Five electrons on a sphere

Five electrons move on a continuous sphere of radius R = 0.5 bohr. In units of R and ħ²/mR², and with angular momenta l, H = Σ½lᵢ² + ΣV over ten pairs, with V = 0.5/r along the chord r. E is the lowest level of symmetry ²Gᵉ.

Bounds are rounded outwards (lower ones down, upper ones up). Gaps come from the printed numbers.

Shells l = 0, 1, 2, 3, … have energies 0, 1, 3, 6, … This symmetry first occurs in the configuration s²p²d, and has 1, 1, 7, 5, 6, 10, 21, … multiplets at kinetic energies 5, 7, 8, 9, 10, 11, 12, … So r ≤ 2 gives E ≥ 5 + 10 × 0.25 = 7.5.

In Legendre polynomials 1/r = ΣPₖ and r = 4/3 − (4/5)P₁ − (4/21)P₂ − (4/45)P₃ − … By exchange symmetry and angular momentum J, that state and the first of some other symmetries have these numbers of pairs.
pair | J | ⟨1/r⟩ = ⟨P₀⟩ + ⟨P₁⟩ + … | ⟨r⟩ | ²Gᵉ | ⁴Fᵉ | ⁴Dᵉ | ⁴G°
s², symmetric | 0 | 1 | 4/3 | 1 | 1 | 1 | 0
sp, antisymmetric | 1 | 1 − 1/3 = 2/3 | 8/5 | 3 | 3 | 3 | 5/2
sp, symmetric | 1 | 1 + 1/3 = 4/3 | 16/15 | 1 | 1 | 1 | 1/2
sd, antisymmetric | 2 | 1 + 0 − 1/5 = 4/5 | 48/35 | 3/2 | 3/2 | 3/2 | 1
sd, symmetric | 2 | 1 + 0 + 1/5 = 6/5 | 136/105 | 1/2 | 1/2 | 1/2 | 0
p², antisymmetric | 1 | 1 + 0 − 1/5 = 4/5 | 48/35 | 0 | 1 | 1 | 3/2
p², symmetric | 2 | 1 + 0 + 1/25 = 26/25 | 232/175 | 1 | 0 | 0 | 3/2
pd, antisymmetric | 1 | 1 − 1/15 + 1/5 − 9/35 = 92/105 | 48/35 | 0 | 0 | 9/10 | 0
pd, antisymmetric | 2 | 1 + 1/5 − 1/5 − 3/35 = 32/35 | 128/105 | 0 | 2/3 | 1/6 | 2/3
pd, antisymmetric | 3 | 1 − 2/5 + 2/35 − 3/245 = 158/245 | 1208/735 | 3/2 | 4/3 | 14/15 | 11/6
pd, symmetric | 3 | 1 + 2/5 + 2/35 + 3/245 = 72/49 | 736/735 | 1/2 | 0 | 0 | 1/2
For ²Gᵉ, first order is 5 + 0.5 × (1.0000 + 2.0000 + 1.3333 + 1.2000 + 0.6000 + 1.0400 + 0.9673 + 0.7347), so E ≤ 9.438. Bazley's V ≥ Π(ΠV⁻¹Π)⁻¹Π, with Π projecting on this configuration, puts 1/⟨r⟩ for ⟨1/r⟩, giving 5 + 0.5 × (0.7500 + 1.8750 + 0.9375 + 1.0938 + 0.3860 + 0.7543 + 0.9127 + 0.4993) ≈ 8.604, but the untouched levels start at 7, so only that much is proved.

Projecting V + c on all products under a kinetic cut leaves the others above cut − 10c. For example 1/(V + 1.2) ≈ 0.613 − 0.125P₁ − 0.0835P₂ − 0.0599P₃ − … Against Rayleigh–Ritz there, relative to the Coulomb shift 4.31:
cut | multiplets | c | lower | upper | gap | time
8 | 2 | 0 | 8.000 | 9.425 | 33% | 10 ms
10 | 14 | 0 | 8.951 | 9.370 | 9.7% | 40 ms
12 | 30 | 0.2 | 9.048 | 9.346 | 6.9% | 80 ms
15 | 94 | 0.5 | 9.116 | 9.329 | 4.9% | 0.22 s
18 | 220 | 0.8 | 9.160 | 9.319 | 3.7% | 0.56 s
22 | 472 | 1.2 | 9.185 | 9.314 | 3.0% | 2.0 s
At the last cut c = 0 would give 9.131. Altogether 9.185 ≤ E ≤ 9.314. In the trial state's main configurations, the projected (and trial) state has weight 0.982 (0.973) in s²p²d, 0.007 (0.010) in sp²d², 0.004 (0.006) in p⁴d, 0.002 (0.003) in s²pdf and 0.002 (0.003) in sp³f, and its pairs average P₁ ≈ −0.127 (−0.129), P₂ ≈ −0.018 (−0.023) and P₃ ≈ −0.005 (−0.007).

The same method encloses those other symmetries' lowest levels.
symmetry | first in | first order | lowest level | against E
⁴Fᵉ | s²p²d | 5 + 0.5 × (1.0000 + 2.0000 + 1.3333 + 1.2000 + 0.6000 + 0.8000 + 0.6095 + 0.8599) ≈ 9.201 | [9.01, 9.12] | 0.065 to 0.304 below
⁴Dᵉ | s²p²d | 5 + 0.5 × (1.0000 + 2.0000 + 1.3333 + 1.2000 + 0.6000 + 0.8000 + 0.7886 + 0.1524 + 0.6019) ≈ 9.238 | [9.03, 9.15] | 0.035 to 0.284 below
⁴G° | sp³d | 6 + 0.5 × (1.6667 + 0.6667 + 0.8000 + 1.2000 + 1.5600 + 0.6095 + 1.1823 + 0.7347) ≈ 10.210 | [10.018, 10.112] | 0.704 to 0.927 above